Ground-space overlaps and the gap of a qutrit chain with a matrix-product ground state

On an infinite chain with the states |0⟩, |1⟩, |2⟩, Ω has amplitudes ⋯A(s₁)A(s₂)⋯, where
A(0) = [[2,1], [1,1]]
A(1) = [[1,2], [0,1]]
A(2) = [[1,2], [1,1]]
In H = Σhᵢ, each h projects 2 adjacent sites on the kernel of their density matrix in Ω. Bound the bulk gap Δ.

All bounds are rounded outwards (lower ones down, upper ones up). Percentages come from the printed bounds.

The entries of A(s₁)A(s₂) give the 2-site states that occur in Ω:
(1,1): 5|00⟩ + 2|01⟩ + 3|02⟩ + 4|10⟩ + |11⟩ + 3|12⟩ + 4|20⟩ + |21⟩ + 3|22⟩
(1,2): 3|00⟩ + 5|01⟩ + 5|02⟩ + 3|10⟩ + 4|11⟩ + 4|12⟩ + 3|20⟩ + 4|21⟩ + 4|22⟩
(2,1): 3|00⟩ + |01⟩ + 2|02⟩ + |10⟩ + |12⟩ + 3|20⟩ + |21⟩ + 2|22⟩
(2,2): 2|00⟩ + 3|01⟩ + 3|02⟩ + |10⟩ + |11⟩ + |12⟩ + 2|20⟩ + 3|21⟩ + 3|22⟩
They span 4 of 9 dimensions. Products of length 2 span all 2×2 matrices and 3 sites have exactly 4 zero-energy states. So on any longer stretch those differ only by their end indices, and Ω is the infinite chain's only one.

Lower bounds. Let εₘ be the least nonzero level of m consecutive terms with open ends. Terms more than 1 apart commute, so their products are ≥ 0, and ‖h‖ ≤ 1. Squaring the block and adding its translates, as Knabe did, then gives Δ ≥ (mεₘ − 1)/(m − 1). Gosset and Mozgunov's weights j(m + 1 − j) on the terms give (35/32)(ε₅ − 1/7) at m = 5. A semidefinite program also finds a γ for which H² − γH splits into positive m-term pieces and positive distant products, so Δ ≥ γ.
m | largest matrix | εₘ ≥ | Knabe | Gosset–Mozgunov | unknowns in the program | γ | seconds
2 | 27 | 0.3499 | none | none | 15 | 0.3096 | 0.02
3 | 81 | 0.3333 | none | 0.0462 | 276 | 0.316174 | 0.2
4 | 243 | 0.3264 | 0.101 | 0.150 | 3003 | 0.316190 | 9
5 | 729 | 0.3230 | 0.153 | 0.197 | – | not run | 0.4

The transfer map E(X) = ΣA(s)XA(s)ᵀ is [[6,6,6,9], [3,4,3,5], [3,3,4,5], [2,2,2,3]] on X₁₁,X₁₂,X₂₁,X₂₂. From x(x − 1)(x² − 16x + 7) = 0 its top eigenvalue is λ = 8 + √57, with left eigenvector L = [[1,1.069], [1.069,1.569]] and right R = [[1,0.5458], [0.5458,0.3333]]. The next in modulus is 1, so the correlation length is 0.364.

Inner products of n-site ground states are entries of Eⁿ:
E²: [[90,96,96,141], [49,53,52,77], [49,52,53,77], [30,32,32,47]]
E³: [[1398,1494,1494,2193], [763,816,815,1197], [763,815,816,1197], [466,498,498,731]]
E⁴: [[21738,23232,23232,34101], [11865,12681,12680,18613], [11865,12680,12681,18613], [7246,7744,7744,11367]]
They fix δ = ‖G_XY G_YZ − G_XYZ‖, where G projects on the zero-energy states of adjacent stretches X, Y, Z. Following Fannes, Nachtergaele and Werner, cover the chain by blocks XY of m terms, s = |X| = |Z| sites apart. Each is at least εₘ(1 − G), and those projectors add up to an operator with gap at least 1 − 2δ. Averaging over the s placements gives Δ ≥ (s/m)εₘ(1 − 2δ):
2+1+2 sites: δ ≤ 0.647, no bound
2+2+2 sites: δ ≤ 0.0435, Δ ≥ (2/3)·0.3333·0.913 ≥ 0.202
3+2+3 sites: δ ≤ 0.0435, Δ ≥ (3/4)·0.3264·0.913 ≥ 0.223
3+3+3 sites: δ ≤ 0.00286, Δ ≥ (3/5)·0.3230·0.99428 ≥ 0.192
Nachtergaele's martingale method instead sorts an excitation by the leftmost site Z at which it leaves the ground space. If YZ has n sites and m terms, X is infinite and δ√n < 1, then Δ ≥ εₘ(1 − δ√n)²/m:
∞+2+1 sites: δ ≤ 0.0434, δ√3 ≤ 0.076, Δ ≥ 0.3499·0.924²/2 ≥ 0.149
∞+3+1 sites: δ ≤ 0.00285, δ√4 ≤ 0.006, Δ ≥ 0.3333·0.994²/3 ≥ 0.109
∞+4+1 sites: δ ≤ 0.000186, δ√5 ≤ 0.001, Δ ≥ 0.3264·0.999²/4 ≥ 0.0814
∞+5+1 sites: δ ≤ 0.000012, δ√6 ≤ 0.001, Δ ≥ 0.3230·0.999²/5 ≥ 0.0644

One site has density matrix [[0.450,0.283,0.406], [0.283,0.182,0.256], [0.406,0.256,0.368]]. A single mode Σₓe^(ikx)(Oₓ − ⟨O⟩)Ω is orthogonal to Ω, so Δ is at most its energy f/S, where f and S are the Fourier sums over all x of ⟨O₀†HOₓ⟩ and of the connected Cₓ = ⟨O₀†Oₓ⟩. Cₓ and S come from unrounded values:
O | ⟨O⟩ | C₀, C₁, C₂ | f | k | S | Δ ≤
|0⟩⟨0| | 0.450 | 0.247, −0.00332, −0.0000288 | 0.307 − 0.00707 cos k | π | 0.254 | 1.24
|0⟩⟨1| | 0.283 | 0.102, 0.00917, 0.000637 | 0.125 + 0.00634 cos k | 0 | 0.122 | 1.08
|0⟩⟨2| | 0.406 | 0.203, −0.00452, −0.000131 | 0.2525 − 0.01757 cos k | 0 | 0.1938 | 1.22
|1⟩⟨0| | 0.283 | 0.370, 0.00917, 0.000637 | 0.154 − 0.00969 cos k | 0 | 0.389 | 0.371
|1⟩⟨1| | 0.182 | 0.149, −0.00986, −4.80×10⁻⁶ | 0.06714 − 0.01252 cos k | 0 | 0.1294 | 0.423
|1⟩⟨2| | 0.256 | 0.302, 0.00208, 0.000364 | 0.1276 − 0.01240 cos k | 0 | 0.3070 | 0.376
|2⟩⟨0| | 0.406 | 0.285, −0.00452, −0.000131 | 0.451 − 0.0273 cos k | 0 | 0.276 | 1.54
|2⟩⟨1| | 0.256 | 0.117, 0.00208, 0.000364 | 0.1854 − 0.006162 cos k | 0 | 0.1217 | 1.48
|2⟩⟨2| | 0.368 | 0.233, 0.00294, 0.0000600 | 0.371 − 0.00270 cos k | 0 | 0.239 | 1.55
Optimizing a plane wave of one tensor that replaces the A's on 1, 2, 3, 4, 5 sites (8, 24, 72, 216, 648 parameters, 2 s) gives Δ ≤ 0.31640, 0.316192, 0.316191, 0.316191, 0.316191 at k = 0.

So 0.316190 ≤ Δ ≤ 0.316191, a width of under 0.001% of the upper bound. Overlapping blocks reach 71% of the upper bound, and the martingale method 47%.